Sturmian bounds for H₉⁸⁺ as an evenly spaced chain

Nuclei 1–9, each of charge 1, are fixed on the z axis at 0, 0.8, 1.6, 2.4, 3.2, 4, 4.8, 5.6 and 6.4. An electron in ℝ³, at distances r₁, …, r₉ from them, has H = −½Δ − 1/r₁ − … − 1/r₉ in atomic units. We enclose its ground energy E.

Bounds are rounded outwards (lower ones down, upper ones up), and the ratios Mv/v up for E's lower bound and down for its upper one. Gaps and percentages of −E come from the printed bounds.

The point group D∞h makes the sites within {1,9}, {2,8}, {3,7} and {4,6} equivalent. The table gives the distances Rᵢⱼ, the potential of the other charges Zⱼ, and ⟨H⟩ (rounded up) in each nucleus's own 1s orbital. Distances, overlaps and matrices are shown rounded, but used unrounded.
site | to 1,9 | to 2,8 | to 3,7 | to 4,6 | to 5 | Σ Zⱼ/Rᵢⱼ | 1s energy
1 | 6.4 | 0.8, 5.6 | 1.6, 4.8 | 2.4, 4 | 3.2 | 3.40 | −3.36
2 | 0.8, 5.6 | 4.8 | 0.8, 4 | 1.6, 3.2 | 2.4 | 4.49 | −4.00
3 | 1.6, 4.8 | 0.8, 4 | 3.2 | 0.8, 2.4 | 1.6 | 4.94 | −4.38
4 | 2.4, 4 | 1.6, 3.2 | 0.8, 2.4 | 1.6 | 0.8 | 5.15 | −4.57
5 | 3.2 (×2) | 2.4 (×2) | 1.6 (×2) | 0.8 (×2) | – | 5.21 | −4.63
Site 5 gives E ≤ −4.63, and merging all 9 units of charge gives E ≥ −40.5.

In the inner product of −½Δ + k²/2, k/rᵢ = Σₙ Pᵢₙ/n, where Pᵢₙ projects on the n² Sturmians of shell n about site i (hydrogen orbitals, all with exponent k). So H ≥ −k²/2 exactly when K = Σ ZᵢPᵢₙ/n is at most k (Birman–Schwinger). Past shell N, replacing 1/n by 1/(N+1) raises K and gives a lower bound on E, while replacing it by 0 gives an upper bound. As Σₙ Pᵢₙ = 1, either leaves a finite matrix.

For N = 1, K ≤ 4.5 + ½Σ ZᵢPᵢ₁, and that sum's nonzero eigenvalues are those of Mᵢⱼ = S(Rᵢⱼ)Zⱼ, with the overlap S(R) = (1+kR)e^(−kR). For a positive v, the top one lies between the least and greatest (Mv)ᵢ/vᵢ (Collatz–Wielandt). At k = 5.2, S(0.8) = 0.081, S(1.6) = 0.0023 and the rest are under 0.0005. Here are M, with its columns summed over equivalent sites, and a v:
M | 1,9 | 2,8 | 3,7 | 4,6 | 5 | v | Mv/v
1 | 1.000 | 0.081 | 0.002 | <0.001 | <0.001 | 1 | 1.083
2 | 0.081 | 1.000 | 0.081 | 0.002 | <0.001 | 1 | 1.164
3 | 0.002 | 0.081 | 1.000 | 0.081 | 0.002 | 1 | 1.166
4 | <0.001 | 0.002 | 0.081 | 1.002 | 0.081 | 1 | 1.166
5 | <0.001 | <0.001 | 0.005 | 0.161 | 1 | 1 | 1.166
So K ≤ 4.5 + 1.166/2 ≤ 5.2, and E ≥ −13.52.
For the upper bound, K ≥ Σ ZᵢPᵢ₁. At k = 2.15, S(0.8) = 0.487, S(1.6) = 0.142, S(2.4) = 0.035, S(3.2) = 0.0081, S(4) = 0.0018 and the rest are under 0.0005. Here are M, with its columns summed over equivalent sites, and a v:
M | 1,9 | 2,8 | 3,7 | 4,6 | 5 | v | Mv/v
1 | 1.000 | 0.487 | 0.143 | 0.037 | 0.008 | 3 | 2.265
2 | 0.487 | 1.000 | 0.489 | 0.150 | 0.035 | 5 | 2.274
3 | 0.143 | 0.489 | 1.008 | 0.522 | 0.142 | 7 | 2.178
4 | 0.037 | 0.150 | 0.522 | 1.142 | 0.487 | 8 | 2.194
5 | 0.016 | 0.071 | 0.285 | 0.974 | 1 | 8 | 2.273
So K reaches 2.178 ≥ 2.15, and E ≤ −2.31125.

More shells, with k tuned, give these bounds in interval arithmetic. Only functions invariant under D∞h are needed, as the ground state is positive.
N | functions | tail 9/(N+1) | lower | upper | gap/(−E) | time
1 | 5 | 9/2 | −13.0 | −2.3 | 197% | 50 ms
2 | 14 | 3 | −7.91 | −3.22 | 86% | 40 ms
3 | 28 | 9/4 | −6.48 | −3.97 | 46% | 30 ms
4 | 46 | 9/5 | −5.92 | −4.43 | 27% | 40 ms
6 | 96 | 9/7 | −5.56 | −5.06 | 9.2% | 50 ms
8 | 164 | 1 | −5.48 | −5.32 | 2.9% | 90 ms
12 | 354 | 9/13 | −5.448 | −5.422 | 0.48% | 0.2 s
16 | 616 | 9/17 | −5.4435 | −5.4349 | 0.16% | 0.5 s
20 | 950 | 3/7 | −5.4422 | −5.4381 | 0.075% | 1.3 s
From N = 12 to 20 the gap falls like N^−3.6. The upper bound passes site 5's −4.63 by N = 6. An uncertified Ritz calculation in 387 Gaussians gives −5.4406.

A cut only misprices the weight beyond it. Here, uncertified, are the N = 20 trial state's weights ⟨Pᵢₙ⟩ in percent, the Gaussians' ⟨1/rᵢ⟩ = −∂E/∂Zᵢ, and the same derivative of the N = 2 lower bound.
site | n=1 | 2 | 3 | 4 | 5 | 6 | 7 | 8 | n>8 | ⟨1/rᵢ⟩ | at N=2
1 | 0.3 | 1.4 | 4.3 | 9.2 | 14.6 | 17.7 | 16.8 | 13.0 | 22.7 | 0.345 | 1.15
2 | 2.7 | 6.7 | 12.8 | 17.3 | 18.6 | 15.8 | 10.7 | 6.2 | 9.2 | 0.499 | 1.30
3 | 12.3 | 17.2 | 21.1 | 18.0 | 13.9 | 8.0 | 4.3 | 2.0 | 3.2 | 0.779 | 1.52
4 | 29.2 | 27.7 | 21.7 | 10.1 | 6.5 | 2.0 | 1.4 | 0.4 | 1.0 | 1.13 | 1.71
5 | 38.6 | 31.7 | 19.5 | 5.1 | 3.6 | 0.1 | 0.8 | 0.1 | 0.5 | 1.30 | 1.78
So ⟨−½Δ⟩ ≈ −5.441 + 2×0.345 + 2×0.499 + 2×0.779 + 2×1.13 + 1.30 ≈ 1.4. Cutting only some sites from 16 shells to 2 drops the lower bound from −5.444 to −6.240 for {1,9} (15% of −E), −6.008 for {2,8} (10%), −5.749 for {3,7} (5.6%), −5.585 for {4,6} (2.6%) and −5.476 for {5} (0.59%).

Taking one nucleus away, with the others fixed, releases its repulsion less the rise in E:
removed | N | new E | repulsion lost | net energy released
1 | 16 | [−5.1266, −5.1205] | [3.3973, 3.3974] | [3.075, 3.086]
2 | 16 | [−5.0340, −5.0263] | [4.4910, 4.4911] | [4.075, 4.087]
3 | 16 | [−4.8947, −4.8854] | 4.9375 | [4.380, 4.395]
4 | 16 | [−4.692, −4.679] | [5.1458, 5.1459] | [4.382, 4.400]
5 | 16 | [−4.454, −4.440] | [5.2083, 5.2084] | [4.206, 4.225]
These bounds don't decide whether losing 3 or 4 releases most.